Moment hierarchy for the spin-1/2 XXZ model in a field on a partly bond-decorated star lattice, J = (1, 1), Δ = −0.25, h = 0.6

Spins 1/2 with Pauli matrices X, Y, Z sit on the infinite star lattice with an extra site on each bond of one kind. Its 2D cell has nine sites (A1 to A6, B1 to B3), and B1(1,0) is B1 shifted by (1,0) cells. Each cell's twelve bonds form two symmetry classes:
class 1, J₁ = 1: A1–A2, A1–A3, A2–A3, A4–A5, A4–A6, A5–A6 (original bonds, making triangles)
class 2, J₂ = 1: A1–B3, A2–B2, A3–B1, A4–B2, A5–B1(1,0), A6–B3(0,1) (making three-site paths)
H = Σ J (XᵢXⱼ + YᵢYⱼ + Δ ZᵢZⱼ) − h Σ Zᵢ counts each bond once, with Δ = −0.25 and h = 0.6. Bound the ground-state energy per site, e.

Bounds and proved ranges are rounded outwards (lower ends down, upper ends up), and the levels in the term-by-term sum down. Gaps and percentages come from the printed numbers.

Let t₁, t₂ be the means of ⟨XX + YY⟩ over each class, z₁, z₂ those of ⟨ZZ⟩ over each class and m(A), m(B) those of ⟨Z⟩ over each letter's sites. Then e = (2/3)t₁ + (2/3)t₂ − (1/6)z₁ − (1/6)z₂ − 0.4 m(A) − 0.2 m(B). Averaged over spin rotations about z, a bond has ⟨XX⟩ = ⟨YY⟩ = t/2. Let each bond take the field 0.2 |J| from an A site and 0.3 |J| from a B site. One bond splits into blocks with ZZ = −1 and 1, with levels −1.75, 2.25, −0.65, 0.15 in class 1; 0.25 ± √4.01, −0.75, 0.25 in class 2. Term by term, e ≥ −(2/3) × 1.75 − (2/3) × 1.7525 = −2.3350.

Any state bounds e from above. These repeat a unit along the given cell vectors, perhaps with commuting or disjoint gates on top, so that interval arithmetic can evaluate them on the infinite lattice.
optimized unit | repeated by | e ≤
nine unentangled spins | (1,0) (0,1) | −1.1354
nine spins with 12 commuting gates exp(−iθSᶻSᶻ), one a bond, in local axes | (1,0) (0,1) | −1.1977
one 15-site and one 12-site cluster | (1,1) (1,−2) | −1.2197
one 15-site and one 12-site cluster joined by four 4-site gates | (1,1) (1,−2) | −1.2579

The matrix ⟨P†Q⟩ over any list of operators is positive semidefinite in every state. A ground state averaged over symmetries keeps its energy, so entries can be equated under translations and 12 point operations, and many vanish or coincide by spin symmetries and time reversal. Optimizing over the remaining entries, or moments, is a semidefinite program, whose dual certificate is verified in interval arithmetic. Lists are centred on A1 and B1, with 1 included, and reach is the sum of an operator's sites' distances from the centre, in bonds. For example, with A1, A2, B3, A3 as sites 0 to 3, the matrix's real part includes
P \ Q | X₀ | X₁ | X₂ | iZ₀Y₂ | iZ₀Y₃
X₀ | 1 | (1/2)t₁ | (1/2)t₂ | (1/2)t₂ | (1/2)t₁
X₁ | (1/2)t₁ | 1 | ⟨X₁X₂⟩ | 0 | 0
X₂ | (1/2)t₂ | ⟨X₁X₂⟩ | 1 | −z₂ | 0
iZ₀Y₂ | (1/2)t₂ | 0 | −z₂ | 1 | ⟨X₁X₂⟩
iZ₀Y₃ | (1/2)t₁ | 0 | 0 | ⟨X₁X₂⟩ | 1

rung | operators added (how many at each centre) | moments | e ≥ | relative gap to −1.2579 | seconds
1 | X, Y, Z to reach 1 (12+9); H's own bond strings to reach 1 (9+6) | 17 | −1.4714 | 17% | <0.1
2 | X, Y, Z to reach 5 (69+69); H's own bond strings to reach 8 (60+48) | 367 | −1.3988 | 11% | 0.2
3 | other Pauli strings on bonds to reach 5 (66+72) | 541 | −1.3271 | 5.5% | 0.4
4 | products of spins two steps apart to reach 3 (63+45) | 886 | −1.3123 | 4.3% | 1
5 | three-spin products to reach 2 (81+27) | 1395 | −1.3046 | 3.7% | 2
6 | X, Y, Z to reach 7 (129+117); H's own bond strings to reach 10 (78+84); products of spins two steps apart to reach 6 (153+153); three-spin products to reach 5 (216+189) | 4477 | −1.2971 | 3.1% | 17
Three-spin products live on connected triples.

Starting from rung 5's −1.3046, each group of operators is either dropped or extended by one shell, and the extensions' gains were used to choose rung 6:
operators | e ≥ if dropped | next reach (how many) | moments | e ≥ if extended
X, Y, Z | −1.3113 | 6 (93+93) | 1671 | −1.3040
H's own bond strings | −1.3057 | 9 (78+72) | 1656 | −1.3041
other Pauli strings on bonds | −1.3096 | 6 (72+72) | 1448 | −1.3045
products of spins two steps apart | −1.3081 | 4 (99+81) | 1682 | −1.3028
three-spin products | −1.3123 | 3 (162+135) | 1711 | −1.3008
Dropping three-spin products costs most, 0.0077 or 16% of that rung's gap. Of the extensions that were run, that of three-spin products gains most, 0.0038 or 8.1% of that rung's gap.

Rung 6 raises the −2.3350 found by hand to −1.2971, with a separate certificate that isn't printed. So −1.2971 ≤ e ≤ −1.2579, which is 0.1225 to 0.1617 below the unentangled state's −1.1354. Diagonalizing 9 sites with periods (1,0) (0,1) gives an uncertified −1.3076, which the lower bound rules out for the infinite lattice. Minimizing and maximizing a mean under rung 5 and e ≤ −1.2579 bounds it too.
symmetry-averaged mean | rung 6, uncertified | best trial state | proved range
t₁ | −0.448 | −0.395 | −0.598 to −0.273
t₂ | −1.272 | −1.244 | −1.386 to −1.014
z₁ | 0.061 | 0.119 | not run
z₂ | −0.312 | −0.309 | not run
m(A) | 0.377 | 0.410 | not run
m(B) | 0.205 | 0.166 | −0.115 to 0.513
XX on A1–A6(0,−1) (2 steps) | 0.507 | not run | 0.335 to 0.658
XX on A1–B1 (2 steps) | 0.202 | not run | 0.120 to 0.261
XX on A1–A4 (3 steps) | −0.176 | not run | −0.292 to −0.032
XX on A1–B2(0,−1) (4 steps) | 0.163 | not run | not run
XX on A1–A5 (4 steps) | 0.078 | not run | not run

At other values of h, rung 5 and a state with commuting gates, its repeating unit and angles chosen afresh for each row, give these bounds, beside some of the rung's uncertified means:
h | e ≥ | e ≤ | relative gap | m(A) | m(B) | XX on A1–A6(0,−1)
0 | −1.1919 | −1.0969 | 8.7% | 0.00 | 0.00 | 0.51
0.2 | −1.2070 | −1.1078 | 9.0% | 0.17 | 0.09 | 0.52
0.4 | −1.2475 | −1.1409 | 9.3% | 0.30 | 0.17 | 0.53
0.8 | −1.3696 | −1.2811 | 6.9% | 0.40 | 0.23 | 0.51
1 | −1.4483 | −1.3949 | 3.8% | 0.51 | 0.38 | 0.43
1.4 | −1.7334 | −1.7333 | 0.0058% | 1.00 | 1.00 | 0.00